LiHe⁴⁺ at a bond length of 1.5, 3pπ state: a lower bound for an excited state, by cutting at its nodes

An electron moves around two fixed nuclei on the z axis: A, of charge 3, at z = −0.75, and B, of charge 2, at z = 0.75. Its distances are a from A and b from B. In atomic units, without the constant Coulomb energy between A and B,
  H = −∇²/2 + V, with V = −3/a − 2/b.
Use the prolate spheroidal coordinates λ = 2(a + b)/3 and μ = 2(a − b)/3, and let p = λ² − μ², so that λ ≥ 1, −1 ≤ μ ≤ 1 and V = 4μ/(3p) − 20λ/(3p). The eigenfunctions with angular momentum 1 about the axis can be taken to be (x + iy) times a function of λ times a function of μ. E is the energy of the one with one node in λ and no nodes in μ, named here by its united-atom limit. Numerically, E ≈ −1.12764 (computed). The task is to prove E ≥ −1.129 without a basis set.

With the factor x + iy taken out, 1.125p(H + 1.129) acts as the sum of
  L = −(λ² − 1)∂²/∂λ² − 4λ∂/∂λ + 1.270125λ² − 7.5λ and
  M = −(1 − μ²)∂²/∂μ² + 4μ∂/∂μ + 1.5μ − 1.270125μ².
Let F be L's eigenvalue with one node, and G be M's with no nodes. If −1.129 is replaced by a higher energy, F + G falls, because p > 0, and it vanishes at E. So the claim is that F + G ≥ 0. Numerically F ≈ 0.4011 and G ≈ −0.3878, so the two lower bounds can afford to lose 0.0133 between them.

To bound an eigenvalue with n nodes, cut the range at any n points. Vanishing there is n conditions, so by the min–max principle the eigenvalue is at least the lowest of the pieces' own lowest eigenvalues, for functions that vanish at the cuts. Nothing is lost if the cuts are at the true nodes. By Barta's inequality, a piece's lowest eigenvalue is at least the infimum of w = Lφ/φ, or Mφ/φ, for any smooth φ that is positive inside it. Take φ to be exp(−S) times a factor that vanishes at the cuts, with separate coefficients in S on each piece. Each round works on one variable, and first tries moving its cuts, if any are free to move. If there are none, or that wins back too little of the loss, it adds a term instead. The terms to try are drawn at random from a short list. They are judged by the total over the pieces, since moving the cuts can share out a gain. Optimized values are only computed. The losses come from the printed numbers, as does the final percentage, which is rounded up.

A hydrogen-like 3p orbital with this energy has its radial node at r ≈ 1.33. At that distance from the axis in the midplane, λ = √(1 + 16r²/9), so first cut at λ = 2. With only λ in S, some piece has no bound (computed), so include ln(λ) too.
On 1 ≤ λ ≤ 2, with φ = (2 − λ) exp(−αλ − β ln(λ)),
  w = −β(λ² − 1)/λ² + 4β + (4α − 7.5)λ + 1.270125λ² − 2β(λ² − 1)/(λ(2 − λ)) − 2α(λ² − 1)/(2 − λ) + 4λ/(2 − λ) − (β/λ + α)²(λ² − 1).
The best choice is α ≈ 1.334 and β ≈ −0.0645, for which inf w ≈ 2.85.
On λ ≥ 2, with φ = (λ − 2) exp(−αλ − β ln(λ)),
  w = −β(λ² − 1)/λ² + 4β + (4α − 7.5)λ + 1.270125λ² + 2β(λ² − 1)/(λ(λ − 2)) + 2α(λ² − 1)/(λ − 2) − 4λ/(λ − 2) − (β/λ + α)²(λ² − 1).
The best choice is α ≈ 0.890 and β ≈ 0.887, for which inf w ≈ −2.59.

μ needs no cut.
On −1 ≤ μ ≤ 1, with φ = exp(−αμ),
  w = −α²(1 − μ²) + (1.5 − 4α)μ − 1.270125μ².
The best choice is α ≈ 0.375, for which inf w ≈ −1.27.

Round 1. The bounds lose 3.0 on F and 0.88 on G, so work on F. The lowest piece is λ ≥ 2. A piece's level rises as it shrinks, so adjust the cut numerically, towards equal bounds. Rounded, the new cut is at λ = 2.382, and inf w on the pieces is 0.3825 and 0.3866.

Round 2. The bounds lose 0.019 on F and 0.88 on G, so work on G. The best S is about 0.375μ, for which w is −1.06, −0.42, −0.14, −0.32 and −0.86 at μ = −0.9, −0.5, 0, 0.4 and 0.8. Try another term in S:
  term | inf w
  μ³ | −1.270
  1/(2 − μ) | −0.517
  ln(2 − μ) | −0.452
  ln(1 + μ²) | −0.525
  μ⁶ | −0.776
Keep ln(2 − μ), so that S = αμ + β ln(2 − μ).

Round 3. The bounds lose 0.019 on F and 0.064 on G, so work on G. The best S is about 0.9697μ + 1.17 ln(2 − μ), for which w is −0.428, −0.393, −0.440, −0.416 and 0.112 at μ = −0.9, −0.5, 0, 0.4 and 0.8. Try another term in S:
  term | inf w
  μ⁴ | −0.4291
  μ³ | −0.4052
  1/(2 + μ) | −0.4125
  μ² | −0.3941
Keep μ², so that S = αμ + β ln(2 − μ) + γμ².

Round 4. The bounds lose 0.019 on F and 0.0063 on G, so work on F. An attempt to move the cut gains little. The piece whose bound is furthest below its own computed level is λ ≥ 2.382, where the best S is about 1.11248λ − 0.222 ln(λ), for which w is 0.454, 0.413, 0.392, 1.007 and 5.500 at λ = 2.5, 3.4, 5, 9.2 and 17.5. Try another term in S:
  term | inf w on each piece
  1/λ | 0.3942, 0.4096
  λ³ | 0.3903, 0.3866
  ln(1 + λ) | 0.3943, 0.4092
On the unbounded piece, λ² or λ³ would send w to −∞, so neither is ever used there, and the last entry in such a row is just the old bound.
Keep 1/λ, which has the highest total, so that S = αλ + β ln(λ) + γ/λ.

Round 5. The bounds lose 0.0069 on F and 0.0063 on G, so work on F. The lowest piece is 1 ≤ λ ≤ 2.382. A piece's level rises as it shrinks, so adjust the cut numerically, towards equal bounds. Rounded, the new cut is at λ = 2.3807, and inf w on the pieces is 0.4006 and 0.4005.

The bounds are now about 0.4005 and −0.3941, whose sum is safely positive. So it is enough to prove F ≥ 0.397 and G ≥ −0.397. On each piece, try subsets of the terms, and keep the fewest that leave room for rounding. Round their coefficients one at a time, optimizing the rest again. With these rounded coefficients, each piece's inequality is one for a polynomial on an interval, and is proved by Bernstein subdivision:
  1 ≤ λ ≤ 2.3807: φ = (2.3807 − λ) exp(−S) with S = 1.11λ − 0.246 ln(λ) − 0.07/λ gives w ≥ 0.397
  λ ≥ 2.3807: φ = (λ − 2.3807) exp(−S) with S = 1.1257λ − 0.31 ln(λ) − 0.14/λ gives w ≥ 0.397
  −1 ≤ μ ≤ 1: φ = exp(−S) with S = 0.534μ + 0.26 ln(2 − μ) − 0.08μ² gives w ≥ −0.397
Hence F + G ≥ 0, and E ≥ −1.129, which is within 0.13% of the computed E.